The transverse-field Ising model on a doubly bridged pair of triangles, at Γ = 1

With Pauli matrices on 6 sites, H = C − Γ Σ Xᵢ and C = Σ J ZᵢZⱼ over 8 bonds:
J = 2 on 1–2, 1–3, 2–5, 3–4, 4–6, 5–6
J = −1 on 2–3, 4–5
Bound the lowest energy E₀.

Bounds are rounded outwards (lower ones down, upper ones up), and the values g(b) are rounded down before they are summed. Errors come from the printed bounds.

C is least, −14, in 2 configurations, such as {1,4,5} down. So −14 − 6×1 = −20 ≤ E₀ ≤ −14. Give each site half of its bonds' energy, of size at most ½Σ|J|. Xᵢ anticommutes with that, so E₀ ≥ −2×√(1² + 2²) − 4×√(1² + 2.5²) ≥ −15.243.

No off-diagonal element is positive, so E₀ ≥ min Hψ/ψ over configurations, for any ψ > 0 (Barta). Take ψ = r^(C/2) with r = 0.661. If flipping site i raises C by 2bᵢ, then Hψ/ψ = Σ g(bᵢ) with g(b) = −b/2 − 0.661ᵇ, which is at least −2.627 at b = 5, −2.191 at 4, −1.789 at 3, −1.161 at 1, −1 at 0, −1.013 at −1, −1.963 at −3, −3.239 at −4, −5.425 at −5. The worst configuration at each value of C:
C | configurations | down spins of the worst | Hψ/ψ
−14 | 2 | {1,4,5} | 4g(5) + 2g(4) ≥ −14.89
−6 | 6 | {2,3} | 2g(5) + g(4) + 2g(1) + g(−4) ≥ −13.006
−4 | 16 | {1,4} | g(5) + g(4) + g(3) + g(1) + g(0) + g(−5) ≥ −14.193
−2 | 8 | {2,4} | 2g(3) + 2g(0) + 2g(−1) ≥ −7.604
2 | 6 | {1} | g(4) + 2g(1) + 2g(−3) + g(−4) ≥ −11.678
4 | 16 | {2} | g(3) + g(1) + g(0) + g(−3) + g(−4) + g(−5) ≥ −14.577
6 | 8 | {3,4} | 2g(0) + 2g(−1) + 2g(−5) ≥ −14.876
10 | 2 | {} | 4g(−3) + 2g(−4) ≥ −14.33
So Barta's bound is E₀ ≥ −14.89.

The eigenvector certifies −14.65790 ≤ E₀ ≤ −14.65789. It has mean X ≈ 0.22, and weight ≈ 0.93 on the 2 minima of C. Optimized Barta and Rayleigh bounds, with sizes counted after symmetry, and errors from that upper end relative to the 0.65789 that it gains below −14:
  log ψ ∝ C (1 parameter): −14.887 (35%) and −14.454 (31%)
  a weight per bond (3 parameters): −14.790 (20%) and −14.479 (27%)
  + ZᵢZⱼ at distance 2 (5 parameters): −14.726 (10%) and −14.621 (5.6%)
  + all ZᵢZⱼ (6 parameters): −14.701 (6.6%) and −14.627 (4.7%)
  + any function of each bᵢ (7 parameters): −14.670 (1.8%) and −14.6517 (0.94%)
Minimizing ⟨H⟩ subject only to ⟨O†O⟩ ≥ 0 needs no enumeration. It gives −14.817 (24%; 20 moments) with O spanned by 1 and single Paulis, −14.817 (24%; 34 moments) with bond ZZ too and −14.6617 (0.58%; 142 moments, 0.1 s) with all bond strings.

The two simple lower bounds at other fields, each retuned:
Γ | anticommutation ≥ | r | Barta ≥ | E₀ ≤
0.25 | −14.09 | 0.49 | −14.06 | −14.04
3 | −22.84 | 0.8417 | −22.09 | −20.80
10 | −61.63 | 0.95 | −61.25 | −60.68